Counting the levels of a Cornell potential with a softened coupling for strangeonium

In the continuum in three dimensions, H = −2∇² + V(r), in GeV and GeV⁻¹, for two quarks of mass 0.5, with V(r) = −0.6(1 − e^(−r))/r + 0.16r. For E = 2.5, 2 and 1.5, limit the number N(ℓ) of levels below E with angular momentum ℓ, and the total Σ(2ℓ + 1)N(ℓ).

Limits and their constants are rounded outwards to the digits shown (lower ones down, upper ones up), before being turned into whole counts. The tables' limits and the percentages come from the printed numbers.

In t = ln r, N(ℓ) counts the levels of −d²/dt² − q below −λ², where λ = ℓ + ½ and q = r²(E − V)/2. At E = 2.5, q = 0.01r(30 + 125r − 8r² − 30e^(−r)), which peaks at r ≈ 11 and vanishes at 15.9. As q ≤ 48.36 ≤ 7.5², only ℓ ≤ 6 can count (Hardy). Each nodal interval needs its own share of ∫q₊^p dt, where q₊ = max(q, 0) (Bargmann for p = 1, otherwise Glaser–Martin–Grosse–Thirring):
∫q₊ dt ≈ 55.286, times 1/2, gives N ≤ 27.65/λ
∫q₊² dt ≈ 1800.4, times 3/16, gives N ≤ 337.6/λ³
∫q₊⁴ dt ≈ 2901700, times 945/8192, gives N ≤ 334800/λ⁷
∫√q₊ dt ≈ 12.262, times 2/π, gives N ≤ 7.81, as V is monotonic (Calogero–Cohn)
Solvable wells in t, with y ∝ r^b, give both limits. Morse's c + A(2y − y²) has ⌈(√A − √(λ² − c))/|b| − ½⌉ levels. A negative count means none. Interval arithmetic proves:
(a) Aimed at ℓ = 0, y = (r/10)² allows q ≥ 47(2y − y²), so N ≥ ⌈2.927 − λ/2⌉.
(b) Aimed at ℓ = 0, y = (r/11)^(3/2) allows q ≤ 49(2y − y²), so N ≤ ⌈25/6 − 2λ/3⌉.
The table has the three integral limits that depend on λ, which are to be rounded down, and the lettered ones, which are to be rounded up. Then come the range that all the limits prove, Calogero and Cohn's included, and the true N from a validated node count.
ℓ | p=1 | p=2 | p=4 | (a) | (b) | proved | N
0 | 55.3 | 2710 | 42900000 | 2.67 | 3.84 | 3–4 | 4
1 | 18.5 | 101 | 19600 | 2.17 | 3.17 | 3–4 | 3
2 | 11.1 | 21.7 | 549 | 1.67 | 2.50 | 2–3 | 3
3 | 7.90 | 7.88 | 52.1 | 1.17 | 1.84 | 2 | 2
4 | 6.15 | 3.71 | 8.96 | 0.67 | 1.17 | 1–2 | 1
5 | 5.03 | 2.03 | 2.20 | 0.17 | 0.50 | 1 | 1
6 | 4.26 | 1.23 | 0.69 | −0.33 | −0.16 | 0 | 0
The total, 62, is bracketed by 3 + 9 + 10 + 14 + 9 + 11 = 56 and 4 + 12 + 15 + 14 + 18 + 11 = 74. For ℓ ≤ 6, Bargmann alone allows 374, and all the integrals 161. Numerically, as λ rises from ½, N drops at λ ≈ 0.78, 2.60, 4.36 and 6.10. These have Σλ ≈ 13.84 and Σλ³ ≈ 327.9, which are 50% and 97% of their Lieb–Thirring limits, 27.65 and 337.6.

At E = 2, q = r(0.3 + r − 0.08r² − 0.3e^(−r)), which peaks at r ≈ 8.5 and vanishes at 12.8. As q ≤ 25.67 ≤ 5.5², only ℓ ≤ 4 can count. The integrals are about 29.536, 510.63, 231880 and 8.9835, so N ≤ 14.77/λ, 95.75/λ³, 26750/λ⁷ and 5.72.
(a) Aimed at ℓ = 3, y = (r/8.5)² allows q ≥ −0.34 + 26(2y − y²), so N ≥ ⌈2.049 − √(λ² + 0.34)/2⌉.
(b) Aimed at ℓ = 0, y = (r/8.8)² allows q ≥ 25(2y − y²), so N ≥ ⌈2.000 − λ/2⌉.
(c) Aimed at ℓ = 0, y = (r/8.5)^(3/2) allows q ≤ 26(2y − y²), so N ≤ ⌈2.900 − 2λ/3⌉.
ℓ | p=1 | p=2 | p=4 | (a) | (b) | (c) | proved | N
0 | 29.6 | 766 | 3430000 | 1.66 | 1.75 | 2.57 | 2–3 | 3
1 | 9.85 | 28.4 | 1570 | 1.24 | 1.25 | 1.90 | 2 | 2
2 | 5.91 | 6.13 | 43.9 | 0.76 | 0.75 | 1.24 | 1–2 | 1
3 | 4.22 | 2.24 | 4.16 | 0.27 | 0.25 | 0.57 | 1 | 1
4 | 3.29 | 1.06 | 0.72 | −0.22 | −0.25 | −0.10 | 0 | 0
The total, 21, is bracketed by 2 + 6 + 5 + 7 = 20 and 3 + 6 + 10 + 7 = 26.

At E = 1.5, q = 0.01r(30 + 75r − 8r² − 30e^(−r)), which peaks at r ≈ 6.4 and vanishes at 9.76. As q ≤ 11.67 ≤ 3.5², only ℓ ≤ 2 can count. The integrals are about 13.557, 106.62, 10002 and 6.1049, so N ≤ 6.779/λ, 20.00/λ³, 1154/λ⁷ and 3.89.
(a) Aimed at ℓ = 0, y = (r/6.7)² allows q ≥ 11(2y − y²), so N ≥ ⌈1.158 − λ/2⌉.
(b) Aimed at ℓ = 0, y = (r/6.4)^(3/2) allows q ≤ 12(2y − y²), so N ≤ ⌈1.810 − 2λ/3⌉.
ℓ | p=1 | p=2 | p=4 | (a) | (b) | proved | N
0 | 13.6 | 160 | 148000 | 0.90 | 1.48 | 1–2 | 2
1 | 4.52 | 5.93 | 67.6 | 0.40 | 0.81 | 1 | 1
2 | 2.72 | 1.28 | 1.90 | −0.10 | 0.15 | 0–1 | 1
The total, 10, is bracketed by 1 + 3 = 4 and 2 + 3 + 5 = 10.